Is there a bond in the 2pσ state of BLi⁷⁺?

An electron in ℝ³ has H = −½Δ − 5/r_A − 3/r_B in atomic units, with A and B fixed R apart. In ξ = (r_A+r_B)/R and η = (r_B−r_A)/R, the level that becomes 2p in the united atom, 2pσ, has axial angular momentum m = 0, no node in ξ and one node in η. With its energy E(R), does W = E + 15/R have a well, or dip under its limit at infinite R?

Bounds are rounded outwards (lower ones down, upper ones up), with distances after "good to" rounded up. The percentage and the limit on t come from the printed numbers, and are rounded down.

1sσ and 2pσ never cross, so at large R they end at −25/2 (n = 1 on A) and −9/2 (n = 1 on B), 2pσ with parabolic numbers n₁ = 0, n₂ = 0. There W ≈ −9/2 + 10/R (uncertified), which repels at long range through the charges 5 and 2 of the fragments.

With E = −2p²/R², 2r_Ar_B(H−E) is the sum of X = −∂(ξ²−1)∂ + p²(ξ²−1) − 8Rξ on ξ > 1 and Y = −∂(1−η²)∂ + p²(1−η²) − 2Rη on |η| < 1. X's lowest eigenvalue α and Y's second β grow with p and cancel at the level, so 2pσ lies above a trial energy exactly when α + β > 0 there. On Laguerre and Legendre series, X and Y are diagonal plus a sum of squares. Dropping the squares beyond a cut gives exact floors under α and β, and zeroing the coefficients beyond it gives ceilings. At R = 1.9, cuts at N Laguerre and L Legendre terms give:
N | L | W ≥ | W ≤ | above −9/2?
2 | 3 | −7.05 | 1.00 | undecided
2 | 5 | 0.51 | 0.71 | yes
2 | 7 | 0.69 | 0.70 | yes

By the virial theorem the product RE falls as R grows, with slope −⟨−½Δ⟩. So a floor under E at R keeps W ≥ −9/2 inwards as far as (RE + 15)/(−9/2). From R = 15:
E(15) ≥ −4.84, so RW ≥ 15×(−4.84) + 15 = −57.6, good to 12.8.
E(12.8) ≥ −4.9, so RW ≥ 12.8×(−4.9) + 15 = −47.72, good to 10.7.
E(10.7) ≥ −4.97, so RW ≥ 10.7×(−4.97) + 15 = −38.179, good to 8.5.
E(8.5) ≥ −5.09, so RW ≥ 8.5×(−5.09) + 15 = −28.265, good to 6.3.
E(6.3) ≥ −5.3, so RW ≥ 6.3×(−5.3) + 15 = −18.39, good to 4.1.
E(4.1) ≥ −5.73, so RW ≥ 4.1×(−5.73) + 15 = −8.493, good to 1.9.
E(1.9) ≥ −7.21, so RW ≥ 1.9×(−7.21) + 15 = 1.301, which isn't negative.
These 7 steps (50 ms) prove W ≥ −9/2 for all R ≤ 15. They exclude neither a well above −9/2 nor one beyond 15. The 10/R alone would allow steps of 10/(9/2) ≈ 2.22; the first is 2.2, and the shortest but the last 2.1.

At R = 1.9, E ≤ −7.201 lies at least 2.7 under −9/2, which is at least 34.2% of the repulsion 15/1.9. Multiplying both charges by t and dividing R by t multiplies E by t² and the repulsion by t³, so 2pσ would dip under its limit for t < 0.342.